Lower bounds from smaller clusters, for charges (+2, −1, +2, −1, −1) of masses (2, 1.5, 1, 1, 1)

Five point charges move in continuous three-dimensional space, with H = Σ pᵢ²/2mᵢ + Σᵢ<ⱼ qᵢqⱼ/rᵢⱼ and ħ = 1. Particles 1 to 5 have charges +2, −1, +2, −1, −1 and masses 2, 1.5, 1, 1, 1. E is the bottom of the spectrum, at zero total momentum, with identical particles symmetric in space. Labels such as 12 name groups of particles. Bound E by splitting H.

Bounds are rounded outwards (lower ones down, upper ones up), with each ν in the sums over pairs rounded down. Gaps, and percentages of them, come from the printed numbers.

If H is split into pieces, E is at least the sum of their ground energies. An attraction −g/r with kinetic energy νk²/2, where the momentum k is conjugate to the separation, has the ground energy −g²/(2ν). An isolated pair has ν = 1/mᵢ + 1/mⱼ:
attracting pairs | g | ν | energy alone
12 | 2 | 7/6 | −12/7
14, 15 | 2 | 1.5 | −4/3
23 | 2 | 5/3 | −1.2
34, 35 | 2 | 2 | −1

Drop the repulsions (13, 24, 25, 45) and divide each particle's kinetic energy equally among its attractions. Rounded down, the pairs get ν₁₂ = 0.5; ν₁₄ = ν₁₅ = ν₂₃ = 2/3; ν₃₄ = ν₃₅ = 5/6, so E ≥ −½[4/0.5 + 3 × 4/(2/3) + 2 × 4/(5/6)] = −17.800. Better, particle 1 gives 0.51 to 12, 0.25 to 14 and 0.24 to 15; 2 gives 0.66 to 12 and 0.34 to 23; 3 gives 0.47 to 23, 0.27 to 34 and 0.26 to 35; 4 gives 0.57 to 14 and 0.43 to 34; 5 gives 0.57 to 15 and 0.43 to 35. Then ν₁₂ = ν₁₄ = 0.695; ν₁₅ = ν₃₅ = 0.69; ν₂₃ = 0.6966; ν₃₄ = 0.7, and E ≥ −½[2 × 4/0.695 + 2 × 4/0.69 + 4/0.6966 + 4/0.7] ≥ −17.281.

At zero total momentum p₁ can be eliminated, and any combination Σcₙpₙ with cⱼ − cᵢ = 1 (and c₁ = 0) is conjugate to the separation of i and j. A semidefinite program picks
k₁₂ = p₂ + 0.49p₃ + 0.33p₄ + 0.33p₅, ν₁₂ = 0.877
k₁₄ = 0.24p₂ + 0.38p₃ + p₄ + 0.25p₅, ν₁₄ = 1.02
k₁₅ = 0.24p₂ + 0.38p₃ + 0.25p₄ + p₅, ν₁₅ = 1.02
k₂₃ = −0.37p₂ + 0.63p₃ + 0.14p₄ + 0.14p₅, ν₂₃ = 1.026
k₃₄ = −0.1p₂ − 0.5p₃ + 0.5p₄ − 0.11p₅, ν₃₄ = 1.135
k₃₅ = −0.1p₂ − 0.5p₃ − 0.11p₄ + 0.5p₅, ν₃₅ = 1.135
To three decimals, Σνk² is 1.158p₂² + 1.48p₃² + 1.497p₄² + 1.497p₅² + 0.98p₂·p₃ + 0.996p₂·p₄ + 0.996p₂·p₅ + 0.991p₃·p₄ + 0.991p₃·p₅ + 1.002p₄·p₅, and twice the kinetic energy is 1.167p₂² + 1.5p₃² + 1.5p₄² + 1.5p₅² + p₂·p₃ + p₂·p₄ + p₂·p₅ + p₃·p₄ + p₃·p₅ + p₄·p₅. Unrounded, the latter minus the former is positive semidefinite. So E ≥ −½[4/0.877 + 2 × 4/1.02 + 4/1.026 + 2 × 4/1.135] ≥ −11.676.

A triple can also keep part of a repulsion. Each takes a positive part of the kinetic form, which fixes its three ν (rounded here, with their shares of the isolated values; the rest of each is spent in triples that lack that pair). Its energy is at least inf (hφ)/φ for its Hamiltonian h and any φ > 0 (Barta). Here log φ is a polynomial of 255 terms in compactified distances, and Bernstein expansions verify the infimum. With optimized shares:
124 (and likewise 125): potential −0.45/r₁₂ − 0.5/r₁₄ + 0.56/r₂₄, with ν₁₂ = 0.2497 (21%), ν₁₄ = 0.3083 (21%), ν₂₄ = 0.0225 (1.4%). Its pair 12 alone would have −0.4055, and the triple is above −0.4090.
145: potential −0.46/r₁₄ − 0.46/r₁₅ + 0.52/r₄₅, with ν₁₄ = 0.3010 (20%), ν₁₅ = 0.3010 (20%), ν₄₅ = 0.0643 (3.2%). Its pair 14 alone would have −0.3515, and the triple is above −0.3566.
123: potential −1.1/r₁₂ − 1.28/r₂₃ + 1.4/r₁₃, with ν₁₂ = 0.6176 (53%), ν₂₃ = 0.8352 (50%), ν₁₃ = 0.0785 (5.2%). Its pair 23 alone would have −0.9808, and the triple is above −0.9891.
234 (and likewise 235): potential −0.36/r₂₃ − 0.4/r₃₄ + 0.44/r₂₄, with ν₂₃ = 0.2867 (17%), ν₃₄ = 0.3416 (17%), ν₂₄ = 0.0115 (0.69%). Its pair 34 alone would have −0.2342, and the triple is above −0.2372.
345: potential −0.4/r₃₄ − 0.4/r₃₅ + 0.48/r₄₅, with ν₃₄ = 0.3356 (17%), ν₃₅ = 0.3356 (17%), ν₄₅ = 0.0072 (0.36%). Its pair 34 alone would have −0.2384, and the triple is above −0.2397.
134 (and likewise 135): potential −1.04/r₁₄ − 1.2/r₃₄ + 1.3/r₁₃, with ν₁₄ = 0.7916 (53%), ν₃₄ = 1.0066 (50%), ν₁₃ = 0.0410 (2.7%). Its pair 34 alone would have −0.7153, and the triple is above −0.7190.
So E ≥ −2 × 0.4090 − 0.3566 − 0.9891 − 2 × 0.2372 − 0.2397 − 2 × 0.7190 ≥ −4.316.

From above, 300 correlated Gaussians give E ≤ −3.404, in ball arithmetic. Relative to that energy:
pieces | E ≥ | gap | seconds
pairs, equal shares | −17.800 | 423% | –
pairs, tuned shares | −17.281 | 408% | –
pairs, mixed momenta | −11.676 | 243% | 0.03
triples | −4.316 | 27% | 110
Thus −4.316 ≤ E ≤ −3.404, from the row for triples. Triples close 89% of the gap that pairs leave.

The rest is uncertified. The triples' own trial energies add up to −4.286, so up to about 3.3% of their gap comes from bounding them, and the rest from the splitting. With the repulsions dropped, the best triples would give about −11.2. In the Gaussian state the repulsion is 2.06 (13), 1.30 (24, 25) and 0.582 (45), or 48% of the pairs' gap of 8.272. Each triple's mean in that state exceeds its bound. The last column is the loss, relative to |E|, of the best splitting without that triple and its copies.
triple | mean | excess, over all copies | loss without it
124 (×2) | −0.3238 | 0.1704 | 15%
145 | −0.2458 | 0.1108 | 5.6%
123 | −0.9045 | 0.0846 | 25%
234 (×2) | −0.1065 | 0.2614 | 8.5%
345 | −0.1410 | 0.0987 | 5.3%
134 (×2) | −0.6264 | 0.1852 | 56%

The relaxations' optimal ⟨1/r⟩, beside the Gaussian state's:
pairs | coupling | pairs' optimum | triples' optimum | Gaussians
12 | −2 | 2.28 | 1.2 | 1.36
13 | +4 | dropped | 0.44 | 0.515
14, 15 | −2 | 1.96 | 0.98 | 0.870
23 | −2 | 1.95 | 0.94 | 0.711
24, 25 | +1 | dropped | 0.44 | 0.649
34, 35 | −2 | 1.76 | 0.82 | 0.783
45 | +1 | dropped | 0.37 | 0.582